Bottom of the lowest band, from local energies, in an orthorhombic lattice with space group Pna2₁

A particle in the infinite continuum has H = −∇² + V, where

V = −C₁ + C₂ − 1.5 C₃ − C₄
C₁ = cos x cos y
C₂ = sin y sin z
C₃ = sin y cos z
C₄ = sin x cos y sin z

The coordinates are the phases bᵢ·r of the cell's reciprocal basis, so ∇² = ∂x² + 1.5∂y² + 2∂z², with energies in units of ħ²b₁²/2m. Reciprocal vectors G = (h, j, l) have integer entries, and |G|² = h² + 1.5j² + 2l². Bound the least energy E₀, which is measured from V's mean.

Bounds are rounded outwards (lower ones down, upper ones up). Percentages come from the printed numbers.

Term by term V ≥ −(1×1 + 1×1 + 1.5×1 + 1×1) = −4.5, and subdividing the cell proves V ≥ v = −2.16. To improve on E₀ ≥ −2.16, write H = (∇ + ∇S)†·(∇ + ∇S) + ε, with S real and periodic. Here ε = V + ∇²S − |∇S|² is the local energy of exp(−S). The first term is nonnegative and annihilates exp(−S), so min ε ≤ E₀ ≤ max ε (Barta).

Build S from C₁, C₂, C₃ and C₄. Each symmetrized wave C below has −∇²C = tC, so its coefficient in ∇Cᵢ·∇Cⱼ is that in CᵢCⱼ times (tᵢ + tⱼ − t)/2.

wave | t | size at most
C₁ | 2.5 | 1
C₂ | 3.5 | 1
C₃ | 3.5 | 1
C₄ | 4.5 | 1
C₅ = cos 2x | 4 | 1
C₆ = sin 2x sin z | 6 | 1
C₇ = cos 2y | 6 | 1
C₈ = sin x sin 2y | 7 | 1
C₉ = cos 2z | 8 | 1
C₁₀ = sin 2z | 8 | 1
C₁₁ = cos x sin 2y sin z | 9 | 1
C₁₂ = cos x sin 2y cos z | 9 | 1
C₁₃ = cos 2x cos 2y | 10 | 1
C₁₄ = sin 2x cos 2y sin z | 12 | 1
C₁₅ = cos 2x cos 2z | 12 | 1
C₁₆ = cos 2y cos 2z | 14 | 1
C₁₇ = cos 2y sin 2z | 14 | 1
C₁₈ = sin x sin 2y cos 2z | 15 | 1
C₁₉ = sin x sin 2y sin 2z | 15 | 1
C₂₀ = cos 2x cos 2y cos 2z | 18 | 1

C₁² = 1/4 + (1/4) C₅ + (1/4) C₇ + (1/4) C₁₃, so |∇C₁|² = 5/8 + (1/8) C₅ − (1/8) C₇ − (5/8) C₁₃
C₁C₂ = (1/2) C₁₁, so ∇C₁·∇C₂ = −(3/4) C₁₁
C₁C₃ = (1/2) C₁₂, so ∇C₁·∇C₃ = −(3/4) C₁₂
C₁C₄ = (1/4) C₆ + (1/4) C₁₄, so ∇C₁·∇C₄ = (1/8) C₆ − (5/8) C₁₄
C₂² = 1/4 − (1/4) C₇ − (1/4) C₉ + (1/4) C₁₆, so |∇C₂|² = 7/8 − (1/8) C₇ + (1/8) C₉ − (7/8) C₁₆
C₂C₃ = (1/4) C₁₀ − (1/4) C₁₇, so ∇C₂·∇C₃ = −(1/8) C₁₀ + (7/8) C₁₇
C₂C₄ = (1/4) C₈ − (1/4) C₁₈, so ∇C₂·∇C₄ = (1/8) C₈ + (7/8) C₁₈
C₃² = 1/4 − (1/4) C₇ + (1/4) C₉ − (1/4) C₁₆, so |∇C₃|² = 7/8 − (1/8) C₇ − (1/8) C₉ + (7/8) C₁₆
C₃C₄ = (1/4) C₁₉, so ∇C₃·∇C₄ = −(7/8) C₁₉
C₄² = 1/8 − (1/8) C₅ + (1/8) C₇ − (1/8) C₉ − (1/8) C₁₃ + (1/8) C₁₅ − (1/8) C₁₆ + (1/8) C₂₀, so |∇C₄|² = 9/16 − (5/16) C₅ + (3/16) C₇ − (1/16) C₉ + (1/16) C₁₃ − (3/16) C₁₅ + (5/16) C₁₆ − (9/16) C₂₀

For S = s₁C₁ + s₂C₂ + s₃C₃ + s₄C₄, ε has mean −0.625 s₁² − 0.875 s₂² − 0.875 s₃² − 0.5625 s₄², and its terms include C₁ times −1 − 2.5 s₁, C₂ times 1 − 3.5 s₂, C₃ times −1.5 − 3.5 s₃ and C₄ times −1 − 4.5 s₄.

The coefficients −0.4, 2/7, −3/7 and −2/9 would make ∇²S cancel V. Tuned for a term-by-term estimate, S = −0.37 C₁ + 0.28 C₂ − 0.42 C₃ − 0.22 C₄ gives
ε = −0.3357375 − 0.075 C₁ + 0.02 C₂ − 0.03 C₃ − 0.01 C₄ − 0.0019875 C₅ − 0.02035 C₆ + 0.0398875 C₇ + 0.0154 C₈ + 0.015275 C₉ − 0.0294 C₁₀ − 0.1554 C₁₁ + 0.2331 C₁₂ + 0.0825375 C₁₃ + 0.10175 C₁₄ + 0.009075 C₁₅ − 0.100875 C₁₆ + 0.2058 C₁₇ + 0.1078 C₁₈ + 0.1617 C₁₉ + 0.027225 C₂₀.
The waves add up to at most 1.4426 in size, so E₀ ≥ −1.779.

Tuned for the true minimum, S = −0.27 C₁ + 0.23 C₂ − 0.33 C₃ − 0.2 C₄ gives
ε = −0.2096375 − 0.325 C₁ + 0.195 C₂ − 0.345 C₃ − 0.1 C₄ + 0.0033875 C₅ − 0.0135 C₆ + 0.0218375 C₇ + 0.0115 C₈ + 0.0095 C₉ − 0.018975 C₁₀ − 0.09315 C₁₁ + 0.13365 C₁₂ + 0.0430625 C₁₃ + 0.0675 C₁₄ + 0.0075 C₁₅ − 0.0615 C₁₆ + 0.132825 C₁₇ + 0.0805 C₁₈ + 0.1155 C₁₉ + 0.0225 C₂₀.
At (0, π/2, 0), ε ≈ −0.560, and subdivision proves −0.600 ≤ ε ≤ 0.52 everywhere.

Since min ε is concave in S, it can be maximized numerically, and then proved by subdivision. The listed waves join S in order of their terms' sizes in the last ε above. The shortfall is measured from the upper end of −0.3368 ≤ E₀ ≤ −0.3367, which Ritz's method and a Schur complement give in 483 fully symmetric functions (the ground state is positive, so it has that symmetry).

waves in S | rounded coefficients of C₁, C₂, C₃, C₄ | E₀ ≥ | relative shortfall | time
C₁, C₂, C₃ and C₄ | −0.27, 0.23, −0.34, −0.20 | −0.591 | 76% | 0.1 s
+ C₁₂, C₁₇ | −0.29, 0.25, −0.36, −0.18 | −0.543 | 61% | 0.2 s
+ C₁₁, C₁₈, C₁₉ | −0.28, 0.26, −0.36, −0.20 | −0.521 | 55% | 0.4 s
+ C₇, C₁₃, C₁₄, C₁₆, C₂₀ | −0.34, 0.26, −0.39, −0.22 | −0.415 | 23% | 1.7 s
+ C₅, C₆, C₈, C₉, C₁₀, C₁₅ | −0.36, 0.27, −0.40, −0.21 | −0.381 | 13% | 3.2 s
+ 20 more from the previous row's ε | −0.37, 0.28, −0.41, −0.22 | −0.353 | 4.8% | 0.9 s

Add one wave to C₁, C₂, C₃ and C₄ and optimize again, for six of the 16 others. C₁₄ with a rounded coefficient of 0.0059 gives E₀ ≥ −0.573 (removing 7.1% of the shortfall) and C₁₇ with 0.0059 gives −0.545 (18%). C₁₁, C₁₂, C₁₈ and C₁₉ each remove little or nothing.

Second-order perturbation theory gives −1²×(1/4)/2.5 − 1²×(1/4)/3.5 − 1.5²×(1/4)/3.5 − 1²×(1/8)/4.5 ≈ −0.3599, which is provably too low, by about 6.9% of |E₀|.